Hydrogen at the focus of a hard spheroid

Let r₁ and r₂ be the distances from z = −3 and z = 3 on the axis. An electron is kept to r₁ + r₂ < 12, with ψ = 0 on the boundary and H = −½∇² − 1/r₂, in atomic units. Enclose E, the lowest level with L_z = 1, in the 3D continuum.

Bounds are rounded outwards (lower ones down, upper ones up), as are the least and greatest ratios before they are added. Gaps come from the printed numbers.

Removing the wall gives E ≥ −1/8. The ball of radius 3 about the nucleus fits inside, so a local-energy bound in it gives E ≤ 0.4813. The ball of radius 9 contains the cavity, so a local-energy bound in it gives E ≥ −0.1138.

With ξ, η = (r₁ ± r₂)/6 and ψ = (x + iy) f(ξ)g(η), 2r₁r₂(H − ε)ψ/ψ = α(ξ) + β(η), where
  αf = (1 − ξ²)f″ − 4ξf′ − (18εξ² + 6ξ)f,
  βg = (η² − 1)g″ + 4ηg′ + (18εη² − 6η)g.
For positive f and g that vanish at the wall, min α + min β ≥ 0 proves E ≥ ε, and max α + max β ≤ 0 proves E ≤ ε, since (H − ε)ψ/ψ then has one sign (Barta). Put ξ = 1 + t in f and η = 1 − 2t in g, with derivatives in t from now on. When a quotient's numerator and denominator are expanded in t^j(1 − t)^(n − j), it is a weighted mean of the ratios of their coefficients.

At ε = 0.03:
  αf = −(2t + t²)f″ − (4 + 4t)f′ − (6.54 + 7.08t + 0.54t²)f, and a finite α needs f″(1) = −(8/3)f′(1),
  f = (1 − t)(19 − 19t + 7t² − t³) = 19 − 38t + 26t² − 8t³ + t⁴,
  α = (27.74 − 18.26t + 2.48t² − 4.76t³ + 3.3t⁴ + 0.54t⁵)/(19 − 19t + 7t² − t³),
  with ratios 27.74/19 ≈ 1.460, 120.44/76 ≈ 1.585, 206.84/121 ≈ 1.709, 170.52/96 ≈ 1.776, 66.88/38 ≈ 1.760, 11.04/6 ≈ 1.840.
  βg = −(t − t²)g″ − (2 − 4t)g′ − (5.46 − 9.84t − 2.16t²)g,
  g = 44 − 89t + 70t² − 26t³ + 4t⁴,
  β = (−62.24 + 142.9t − 150.92t² + 90.52t³ − 14.48t⁴ − 16.8t⁵ + 8.64t⁶)/(44 − 89t + 70t² − 26t³ + 4t⁴),
  with ratios −62.24/44 ≈ −1.415, −230.54/175 ≈ −1.317, −370.02/285 ≈ −1.298, −328.96/244 ≈ −1.348, −153.04/116 ≈ −1.319, −36.82/29 ≈ −1.270, −2.38/3 ≈ −0.793.
Since 1.46 − 1.42 > 0, E ≥ 0.03.

At ε = 0.05:
  αf = −(2t + t²)f″ − (4 + 4t)f′ − (6.9 + 7.8t + 0.9t²)f,
  f = (1 − t)(28 − 27t + 9t² − t³) = 28 − 55t + 36t² − 10t³ + t⁴,
  α = (26.8 − 24.1t + 11.3t² − 11t³ − 0.3t⁴ + 0.9t⁵)/(28 − 27t + 9t² − t³),
  with ratios 26.8/28 ≈ 0.957, 109.9/113 ≈ 0.973, 182.9/181 ≈ 1.010, 146.3/144 ≈ 1.016, 49.2/57 ≈ 0.863, 3.6/9 ≈ 0.400.
  βg = −(t − t²)g″ − (2 − 4t)g′ − (5.1 − 8.4t − 3.6t²)g,
  g = 16 − 31t + 21t² − 5t³,
  β = (−19.6 + 42.5t − 39.9t² + 0.3t³ + 33.6t⁴ − 18t⁵)/(16 − 31t + 21t² − 5t³),
  with ratios −19.6/16 ≈ −1.225, −55.5/49 ≈ −1.133, −65.9/57 ≈ −1.156, −60.4/32 ≈ −1.888, −13.5/9 ≈ −1.500, −1.1/1 ≈ −1.100.
Since 1.02 − 1.10 < 0, E ≤ 0.05.

Polynomials fitted to flatten α and β do better, and are checked exactly. Numerical solutions guide the fits and each ε. The ranges are taken at ε ≈ E, and gaps are relative to the rise 0.165 above the free level. Degree 2 gave no enclosure.
degree | range of α | range of β | lower | upper | relative gap | seconds
3 | 0.87 | 0.14 | −0.008 | 0.059 | 0.41 | 0.2
4 | 0.043 | 0.0024 | 0.0388 | 0.0408 | 0.012 | 0.1
6 | 6.6e-5 | 4.0e-5 | 0.0400021 | 0.0400062 | 2.5e-5 | 0.1
8 | 2.9e-8 | 1.5e-7 | 0.0400041064 | 0.0400041130 | 4.0e-8 | 0.2
α and β approach the separation constants 1.292 and −1.292 (uncertified).

Varying the wall's ξ:
wall's ξ | lower | upper
1.7 | 0.21254 | 0.21255
2 | 0.04000 | 0.04001
2.4 | −0.05357 | −0.05356
2.8 | −0.09202 | −0.09201